Bounds on the spread of a 2a″ hole in sulfine

Sulfine, H₂CSO, has a symmetric H₂C–S unit in the yz plane, with z pointing from C to S, and O turned about z by τ from the +y side. It has C–H = 1.09 Å, C–S = 1.62 Å, S–O = 1.50 Å, ∠HCS = 119°, ∠CSO = 114° and τ = 0°. Ĥ is the Coulomb Hamiltonian of 8 electrons (24 more are frozen) in 8 orbitals: 2a″² 12a′² 13a′² 3a″² of Hartree–Fock (RHF) in cc-pVDZ, and the span of their 4 most occupied MP2 natural virtuals. Its rounded integrals define a finite-basis problem, not the continuum one. Energies are in eV, with totals counted from E(RHF) = −511.333 Eh. The Fock levels are 2a″ −15.23 (47% on S), 12a′ −14.52 (51% on O), 13a′ −11.48 (62% on O), 3a″ −10.08 (45% on C), 4a″ 2.84 (47% on C), 14a′ 14.02 (57% on S), 15a′ 19.26 and 5a″ 28.68. Percentages are uncertified weights of orbitals on sets of like atoms and, below, of vectors in excitations i → a of the RHF determinant (only the largest are listed).

ψ is the lowest of 900 ¹A′ states (in Cs). An electron is suddenly removed from 2a″. Bound the probability F(t) that the ion is left less than t above ψ, from k Lanczos steps on the normalized hole state. Their diagonal and off-diagonal elements a_k and b_k are fixed by its first 2k energy moments (ψ comes from an untimed, verified diagonalization). Bounds are rounded outwards. Widths are taken from the printed bounds; other table entries, intermediate steps and diagnostics use unrounded values.

The 2a″ spin orbital has occupation 0.9853, and its hole spreads over 1176 ²A″ states with mean a₁ = 15.718, against Koopmans' 15.23. The variance, b₁² = 5.948², is 15% 2a″ 3a″ → 4a″, 14% 13a′ 3a″ → 15a′ and 11% 3a″² → 4a″. By Cantelli, F(8) ≤ 5.948²/(5.948² + 7.718²) ≈ 0.373 and F(32) ≥ 16.282²/(5.948² + 16.282²) ≈ 0.882.

With a₂ = 40.998 and b₂ = 16.783, the orthonormal polynomials at t = 20 are p₁ = 4.282/5.948 = 0.7199 and p₂ = (−20.998×0.7199 − 5.948)/16.783 = −1.2551. So a line at 20 can hold at most 1/(1 + 0.7199² + 1.2551²) ≈ 0.324. It does so when the Lanczos matrix is extended to 3×3 with the diagonal element 20 − 16.783×0.7199/(−1.2551) ≈ 29.6, which gives the rounded weights 0.6605 at 12.7, 0.3233 at 20 and 0.0163 at 53.7. By the Chebyshev–Markov–Stieltjes inequalities, its weight below t, without and with that line, encloses the true one: F(20) is in [0.660, 0.984]. No gap is needed.

The chain goes on with (a, b) = (56.4, 27.0), (63.0, 31.8), …, and 32 steps take 54 ms. The table bounds F(t), and its last row the most that any cell of a fine partition of the energy axis can hold:
t | k = 1 | k = 2 | k = 4 | k = 8 | k = 16 | k = 32
8 | [0, 0.373] | [0, 0.134] | [0, 0.034] | [0, 0.005] | [0, 0.001] | [0, 0.001]
12 | [0, 0.720] | [0, 0.522] | [0, 0.331] | [0, 0.258] | [0.013, 0.063] | [0.017, 0.018]
14 | [0, 0.924] | [0, 0.913] | [0, 0.906] | [0.083, 0.822] | [0.401, 0.673] | [0.605, 0.606]
16 | [0.002, 1] | [0.132, 0.978] | [0.401, 0.946] | [0.472, 0.928] | [0.588, 0.877] | [0.605, 0.606]
18 | [0.128, 1] | [0.460, 0.982] | [0.664, 0.956] | [0.711, 0.946] | [0.843, 0.919] | [0.905, 0.907]
20 | [0.341, 1] | [0.660, 0.984] | [0.766, 0.966] | [0.822, 0.954] | [0.892, 0.927] | [0.905, 0.908]
24 | [0.659, 1] | [0.822, 0.989] | [0.848, 0.981] | [0.897, 0.966] | [0.915, 0.959] | [0.944, 0.951]
32 | [0.882, 1] | [0.911, 0.997] | [0.923, 0.993] | [0.944, 0.982] | [0.954, 0.974] | [0.959, 0.967]
any one line | ≤ 1 | ≤ 0.97 | ≤ 0.92 | ≤ 0.75 | ≤ 0.62 | ≤ 0.59

Diagonalization (uncertified) finds the main lines 0.017 at 9.79 (88% 3a″ hole), 0.59 at 13.19 (53% 2a″ hole), 0.30 at 16.29 (51% 3a″² → 4a″) and 0.021 at 22.64 (37% 13a′ 3a″ → 14a′). By k = 32, at least 41% of the 2a″ hole is provably outside its strongest line.

For each hole, the same bounds on F at a window's two ends bound the weight in it:
hole | occupation | a₁ | b₁ | k | heaviest Ritz line | window | weight in it
2a″ | 0.985 | 15.72 | 5.95 | 32 | 0.589 at 13.19 | 11 to 15 | [0.588, 0.589]
12a′ | 0.989 | 15.13 | 5.32 | 32 | 0.861 at 14.02 | 12 to 16 | [0.901, 0.903]
13a′ | 0.989 | 12.10 | 5.72 | 32 | 0.893 at 10.71 | 9 to 13 | [0.892, 0.893]
3a″ | 0.941 | 11.13 | 5.79 | 32 | 0.915 at 9.79 | 8 to 12 | [0.915, 0.916]